Young-diagram inequalities for an SU(3) strip with two sites, one triangle and one square per cell

For each n ∈ ℤ, the sites aₙ and bₙ have three states (colours), P swaps two sites, and

H = Σₙ [P(aₙ, bₙ) + P(bₙ, aₙ₊₂) + 2 [P(aₙ, aₙ₊₁) + P(bₙ, bₙ₊₂)]].

Bound the ground-state energy per cell, e, in exact rationals.

Bounds and percentage ranges are rounded outwards (lower ends down, upper ends up), but values after ≈ are rounded to the nearest. The gap and percentages come from the printed bounds.

Averaged over n, let x = ⟨P(aₙ, bₙ) + P(bₙ, aₙ₊₂)⟩/2, y = ⟨P(aₙ, aₙ₊₁)⟩ and z = ⟨P(bₙ, bₙ₊₂)⟩, so that e = 2x + 2y + 2z. A block here is two groups of sites, with one coupling inside each and one between them. The sum P(A) of all swaps in a group equals Σ(column − row) over the boxes of its Young diagram, which has at most three rows and is written by row lengths. The swaps across are P(A; B) = P(A ∪ B) − P(A) − P(B), and α⊗β → γ gives the diagrams of A, B and A ∪ B. A block's lowest level, averaged over its images under the lattice's symmetries, is a linear inequality on the means, and a linear program combines these.

Single bonds give x ≥ −1, y ≥ −1 and z ≥ −1, so e ≥ −2 − 2 − 2 = −6. Such blocks of three gain nothing in x, y and z alone.

Blocks of four sites:
- P(a₁, a₃; b₁, a₂) is least for [11]⊗[2] → [211], at −2 + 1 − 1 = −2, tied with [2]⊗[11] → [211] and [2]⊗[2] → [22], so x + y ≥ −1 (the last optimum had −2).
Then e = 2(x + y) + 2z ≥ −2 − 2 = −4. An optimal point is x = 0, y = −1, z = −1. Such blocks of five or six gain nothing in x, y and z alone.

Bring in the uncoupled p = ⟨P(aₙ, aₙ₊₂)⟩, which must cancel in the end:
- P(b₁, a₃, a₅, b₅; b₃) is least for [22]⊗[1] → [221], at −2 − 0 = −2, tied with [31]⊗[1] → [311], so x + z ≥ −1.
- P(a₁, a₄; a₂, a₃) is least for [11]⊗[2] → [211], at −2 + 1 − 1 = −2, tied with [2]⊗[11] → [211] and [2]⊗[2] → [22], so y + p ≥ −1.
- 2P(a₁, a₃; a₂) − P(a₁, a₃) is least for [11]⊗[1] → [111], at 2(−3 + 1) − (−1) = −3, tied with [2]⊗[1] → [21], so 4y − p ≥ −3.
Then e = 2(x + z) + (2/5)(y + p) + (2/5)(4y − p) ≥ −2 − 2/5 − 6/5 = −18/5 = −3.6. An optimal point is x = 0, y = −4/5, z = −1, p = −1/5.

All two-group blocks of up to six among nine consecutive sites (ordered a₁, b₁, a₂, …), with 13 unknowns, stay at −18/5. The uncoupled p was picked with hindsight, by trying subsets of the means in this program's certificate.

From above, take products of antisymmetrized blocks. A swap is −1 inside one, and between blocks its mean is the chance of equal colours. Periods of 1, 2, 3 and 4 cells were searched.
- Single sites, repeated every three cells: give colour 1 to a₁, b₃, colour 2 to b₁, a₂ and colour 3 to b₂, a₃. Then x = 0, y = 0 and z = 0, so e ≤ 0.
- Pairs, repeated every three cells: antisymmetrize a₁a₂ in colours {1, 2} and b₁b₃ in colours {1, 2}; give colour 3 to b₂, a₃. Then x = (2×1/2 + 4×0)/6 = 1/6, y = (−1 + 2×0)/3 = −1/3 and z = (−1 + 2×0)/3 = −1/3, so e ≤ −1.
- Up to three sites, repeated every three cells: antisymmetrize a₁a₂a₃ in a singlet and b₁b₃b₅ in a singlet. Then x = 1/3, y = (−2×1 + 1/3)/3 = −5/9 and z = (−2×1 + 1/3)/3 = −5/9, so e ≤ −14/9 ≈ −1.5556.

Numerically, weighted clusters of 9 sites certify e ≥ −3.148 (1 s), and a matrix-product state of bond dimension 32 certifies e ≤ −2.377 (3 s). The gap between the rational bounds −18/5 and −14/9 is 2.04, about 47% of the best upper bound's depth below the infinite-temperature energy of 2. By the numerical bounds, the rational lower bound's own error is 22 to 60% of that gap.

The matrix-product state has x = −0.116, y = −0.564, z = −0.510 and p = 0.174 (uncertified).

With coupling J on the y and z bonds, e = 2x + Jy + Jz. Keep to coupled pairs. Other blocks then matter too:
- 2P(b₁, b₃; a₃) − P(b₁, b₃) is least for [11]⊗[1] → [111], at 2(−3 + 1) − (−1) = −3, tied with [2]⊗[1] → [21], so 4x − z ≥ −3.

J | optimal x, y, z | e ≥
0 to 1 | −4/5, −1/5, −1/5 | −8/5 − (2/5)J
1 to 4 | 0, −1, −1 | −2J